Three strictly correlated electrons in a nanocrystal of 16 cubes

In continuous space, the density ρ is constant on unit cubes, listed with their lowest corners: A (0,0,0) 0.15, B (1,0,0) 0.2, C (2,0,0) 0.15, D (0,1,0) 0.1, E (1,1,0) 0.15, F (2,1,0) 0.1, G (3,1,0) 0.05, H (1,2,0) 0.1, J (2,2,0) 0.05, K (0,0,1) 0.25, L (1,0,1) 0.45, M (2,0,1) 0.25, P (0,1,1) 0.15, Q (1,1,1) 0.2, R (2,1,1) 0.15, Y (1,0,2) 0.5. Pairs at distance d repel with w = 1/d. V is the least mean repulsion of any plan, a joint distribution of the 3 positions with density ρ.

Bounds on V are rounded outwards (lower ones down, upper ones up). Gaps come from the printed numbers.

With ∫rρ = (4.65, 2.7, 3.95) and ∫r²ρ = 19.600, the mean d² of a pair is at most (19.600 − 44.515/3) ≈ 4.762, which would need a fixed centre of mass. As w is falling and convex in d², V ≥ 1.374.

A plan on cell centres becomes a continuous one, with the same distances, when all particles slide together across their cells. This one gives V ≤ 1.717:
probability | cells | d² | repulsion, rounded
0.075 | ALR | 2, 6, 2 | 0.7071 + 0.4082 + 0.7071 = 1.8224
0.075 | AMY | 5, 5, 2 | 0.4472 + 0.4472 + 0.7071 = 1.6015
0.025 | BJY | 5, 4, 9 | 0.4472 + 0.5000 + 0.3333 = 1.2805
0.175 | BQY | 2, 4, 2 | 0.7071 + 0.5000 + 0.7071 = 1.9142
0.075 | CKY | 5, 5, 2 | 0.4472 + 0.4472 + 0.7071 = 1.6015
0.05 | CLP | 2, 6, 2 | 0.7071 + 0.4082 + 0.7071 = 1.8224
0.025 | CQY | 3, 5, 2 | 0.5774 + 0.4472 + 0.7071 = 1.7317
0.025 | DGL | 9, 3, 6 | 0.3333 + 0.5774 + 0.4082 = 1.3189
0.075 | DLR | 3, 5, 2 | 0.5774 + 0.4472 + 0.7071 = 1.7317
0.15 | EKM | 3, 3, 4 | 0.5774 + 0.5774 + 0.5000 = 1.6548
0.075 | FLP | 3, 5, 2 | 0.5774 + 0.4472 + 0.7071 = 1.7317
0.025 | FLY | 3, 6, 1 | 0.5774 + 0.4082 + 1.0000 = 1.9856
0.025 | GLP | 6, 10, 2 | 0.4082 + 0.3162 + 0.7071 = 1.4315
0.025 | HKM | 6, 6, 4 | 0.4082 + 0.4082 + 0.5000 = 1.3164
0.075 | HLY | 5, 8, 1 | 0.4472 + 0.3536 + 1.0000 = 1.8008
0.025 | JLY | 6, 9, 1 | 0.4082 + 0.3333 + 1.0000 = 1.7415

For a lower bound, take any plan and round each coordinate up or down at random, independently and without bias, to a mesh of spacing h. That adds a variance of h²/6 on average, so if w″ ≤ κ the repulsion rises by at most κh²/6 for each pair and axis, or 3κh²/2 in all. Lowering 1/d to (3c² − d²)/(2c³) for d < c makes κ = 2/c³. Whatever the plan, each cell's weight goes equally to its corners, giving node occupations m. So for any potential u on the nodes, the rounded plan costs at least the mesh bound, Σmu + min(repulsion − Σu), minimized over all their configurations. For h = 1 and c = 2.3, with an optimal u rounded:
y = 0, z = 0, x = 0, 1, 2, 3: m = 0.01875, 0.04375, 0.04375, 0.01875; u = 0.163, 0.309, 0.311, 0.173
y = 1, z = 0, x = 0, 1, 2, 3, 4: m = 0.03125, 0.075, 0.075, 0.0375, 0.00625; u = 0.204, 0.365, 0.366, 0.218, 0.025
y = 2, z = 0, x = 0, 1, 2, 3, 4: m = 0.0125, 0.04375, 0.05, 0.025, 0.00625; u = 0.134, 0.244, 0.246, 0.142, 0
y = 3, z = 0, x = 1, 2, 3: m = 0.0125, 0.01875, 0.00625; u = 0.077, 0.083, 0.018
y = 0, z = 1, x = 0, 1, 2, 3: m = 0.05, 0.13125, 0.13125, 0.05; u = 0.277, 0.464, 0.465, 0.286
y = 1, z = 1, x = 0, 1, 2, 3, 4: m = 0.08125, 0.20625, 0.20625, 0.0875, 0.00625; u = 0.339, 0.549, 0.552, 0.345, 0.081
y = 2, z = 1, x = 0, 1, 2, 3, 4: m = 0.03125, 0.0875, 0.09375, 0.04375, 0.00625; u = 0.229, 0.398, 0.401, 0.232, 0.046
y = 3, z = 1, x = 1, 2, 3: m = 0.0125, 0.01875, 0.00625; u = 0.169, 0.171, 0.073
y = 0, z = 2, x = 0, 1, 2, 3: m = 0.03125, 0.15, 0.15, 0.03125; u = 0.245, 0.439, 0.442, 0.251
y = 1, z = 2, x = 0, 1, 2, 3: m = 0.05, 0.19375, 0.19375, 0.05; u = 0.319, 0.511, 0.518, 0.323
y = 2, z = 2, x = 0, 1, 2, 3: m = 0.01875, 0.04375, 0.04375, 0.01875; u = 0.205, 0.373, 0.377, 0.209
y = 0, z = 3, x = 1, 2: m = 0.0625, 0.0625; u = 0.245, 0.245
y = 1, z = 3, x = 1, 2: m = 0.0625, 0.0625; u = 0.303, 0.303
Rounded down, Σmu is 1.1531 and the minimum is 0.1189, with particles at (1, 0, 1), (1, 3, 1) and (3, 1, 2).

Finer meshes, with upper bounds from sliding plans across cells of side h (the best of which stands for V in gap/V), give
h | nodes | c | mesh bound | 3κh²/2, rounded up | V ≥ | V ≤ | gap/V | time
1 | 50 | 2.3 | 1.272 | 0.247 | 1.025 | 1.717 | 45% | 0.05 s
1/2 | 241 | 2 | 1.403 | 0.094 | 1.309 | 1.531 | 15% | 2 s
None of these lower bounds beats the first one, from the moments.

Averages over the finest plan (uncertified):
one electron in | the others' centre | nearest neighbour
A, around (0.5, 0.5, 0.5) | (1.9, 0.9, 1.7) | 1.8
B, around (1.5, 0.5, 0.5) | (1.6, 1.2, 1.7) | 1.7
C, around (2.5, 0.5, 0.5) | (1.1, 0.9, 1.7) | 1.8
D, around (0.5, 1.5, 0.5) | (1.9, 0.7, 1.7) | 1.9
E, around (1.5, 1.5, 0.5) | (1.6, 0.6, 1.8) | 1.7
F, around (2.5, 1.5, 0.5) | (1.3, 0.6, 1.8) | 1.9
G, around (3.5, 1.5, 0.5) | (1.2, 0.8, 1.5) | 2.5
H, around (1.5, 2.5, 0.5) | (1.5, 0.5, 1.6) | 2.3
J, around (2.5, 2.5, 0.5) | (1.3, 0.6, 1.5) | 2.3
K, around (0.5, 0.5, 1.5) | (2.0, 1.1, 1.1) | 1.7
L, around (1.5, 0.5, 1.5) | (1.6, 1.2, 1.2) | 1.6
M, around (2.5, 0.5, 1.5) | (1.1, 1.1, 1.2) | 1.7
P, around (0.5, 1.5, 1.5) | (2.0, 0.7, 1.2) | 1.8
Q, around (1.5, 1.5, 1.5) | (1.6, 0.3, 1.3) | 1.7
R, around (2.5, 1.5, 1.5) | (1.0, 0.6, 1.2) | 1.8
Y, around (1.5, 0.5, 2.5) | (1.6, 1.1, 0.9) | 1.7